Consistent marginals for the spin-(½, ½, 1, ½) Heisenberg orthogonal-dimer chain

Each cell n ∈ ℤ has spins aₙ, bₙ, cₙ and dₙ of lengths ½, ½, 1 and ½ (ħ = 1), and

H = Σₙ [aₙ·bₙ + aₙ·cₙ + bₙ·dₙ + cₙ·dₙ + bₙ·cₙ + dₙ·aₙ₊₁].

Bound the ground-state energy per cell, e, by requiring a cluster's density matrix to look translation invariant.

Gaps and percentages come from the printed, rounded numbers, unless stated otherwise.

On the consecutive sites a₁, b₁, c₁, d₁, a₂, b₂, c₂, d₂ (written a₁…d₂), sharing each term equally among its copies gives

K = (1/2) (a₁·b₁ + a₂·b₂ + a₁·c₁ + a₂·c₂ + b₁·d₁ + b₂·d₂ + c₁·d₁ + c₂·d₂ + b₁·c₁ + b₂·c₂) + d₁·a₂,

whose translates add up to H. The lowest sectors of K begin at −2.576 for total spin 0 (19 multiplets), −2.287 for 1 (43) and −1.705 for 2 (40). So e ≥ −2.576 (bounds are verified and rounded outwards). Averaged over translations, the true state has the same reduced density matrix (marginal) on a₁…d₁ and a₂…d₂, and minimizing ⟨K⟩ under that condition raises the bound to −2.402. To see what matters, each row below requires one more operator to have the same mean on all its copies in the cluster. Each was picked for its gain and simplicity, from up to 13 tried at that step.

operator | copies' means in the previous optimal density matrix | e ≥ | part of the full gain so far | lost if only this row is dropped (from unrounded values)
aₙ·cₙ | −0.96, −0.22 | −2.442 | 77% | 11%
cₙ·dₙ | −0.48, −0.91 | −2.408 | 97% | 13%
aₙ·bₙ | 0.094, 0.128 | −2.404 | 99% | 2%

The multipliers of these conditions add terms that cancel between translates. Rounded, they give the certificate

K′ = 0.3 a₁·b₁ + 0.7 a₂·b₂ + 0.2 a₁·c₁ + 0.8 a₂·c₂ + 0.5 b₁·d₁ + 0.5 b₂·d₂ + 0.6 c₁·d₁ + 0.4 c₂·d₂ + 0.5 b₁·c₁ + 0.5 b₂·c₂ + d₁·a₂.

The lowest sectors of K′ begin at −2.4051 for total spin 0, −2.4050 for 1 and −1.902 for 2. So e ≥ −2.406. The last row's −2.404 uses the multipliers before rounding, and the full −2.402 uses all the conditions, in separate certificates.

Matrix-product states of bond dimension χ give e ≤ −2.178 (χ = 2), −2.310 (χ = 4), −2.326 (χ = 8) and −2.329 (χ = 16 to 32). The best product state found has −1.375, so the correlation energy is about 0.954. The table's three lower bounds impose no condition, equal means for the terms of H, and equal marginals. The gap from the third to −2.329 is given relative to the correlation energy.

best cluster tried of each length | states | no condition | terms of H | marginals | gap | time
a₁…a₂ | 48 | −2.617 | −2.617 | −2.617 | 30% | 0.1 s
d₁…a₃ | 96 | −2.402 | −2.402 | −2.402 | 7.7% | 0.1 s
d₁…b₃ | 192 | −2.803 | −2.402 | −2.402 | 7.7% | 0.1 s
a₁…d₂ | 576 | −2.576 | −2.402 | −2.402 | 7.7% | 0.3 s
a₁…a₃ | 1152 | −2.419 | −2.370 | −2.370 | 4.3% | 0.5 s
d₁…a₄ | 2304 | −2.428 | −2.370 | −2.370 | 4.3% | 1 s
d₁…b₄ | 4608 | −2.610 | −2.368 | −2.365 | 3.8% | 7 s

Hence −2.365 ≤ e ≤ −2.329. The lower bound comes from the marginals on d₁…b₄, by a separate certificate that is not printed. On d₁…b₄, operators outside H close 8% of the gap left at −2.368.

uncertified mean | optimum on 8 spins | on 11 | trial state
aₙ·bₙ | 0.156 | 0.153 | 0.148
aₙ·cₙ | −0.623 | −0.601 | −0.591
bₙ·dₙ | 0.156 | 0.151 | 0.148
cₙ·dₙ | −0.623 | −0.610 | −0.591
bₙ·cₙ | −1.000 | −0.999 | −1.000
dₙ·aₙ₊₁ | −0.467 | −0.459 | −0.443

The optimum has entropy under 0.01 bits on a₁…d₂ but 1.38 on a₁…d₁, a drop that no translation-invariant state can have. On d₁…b₄ the drop is 1.3 bits.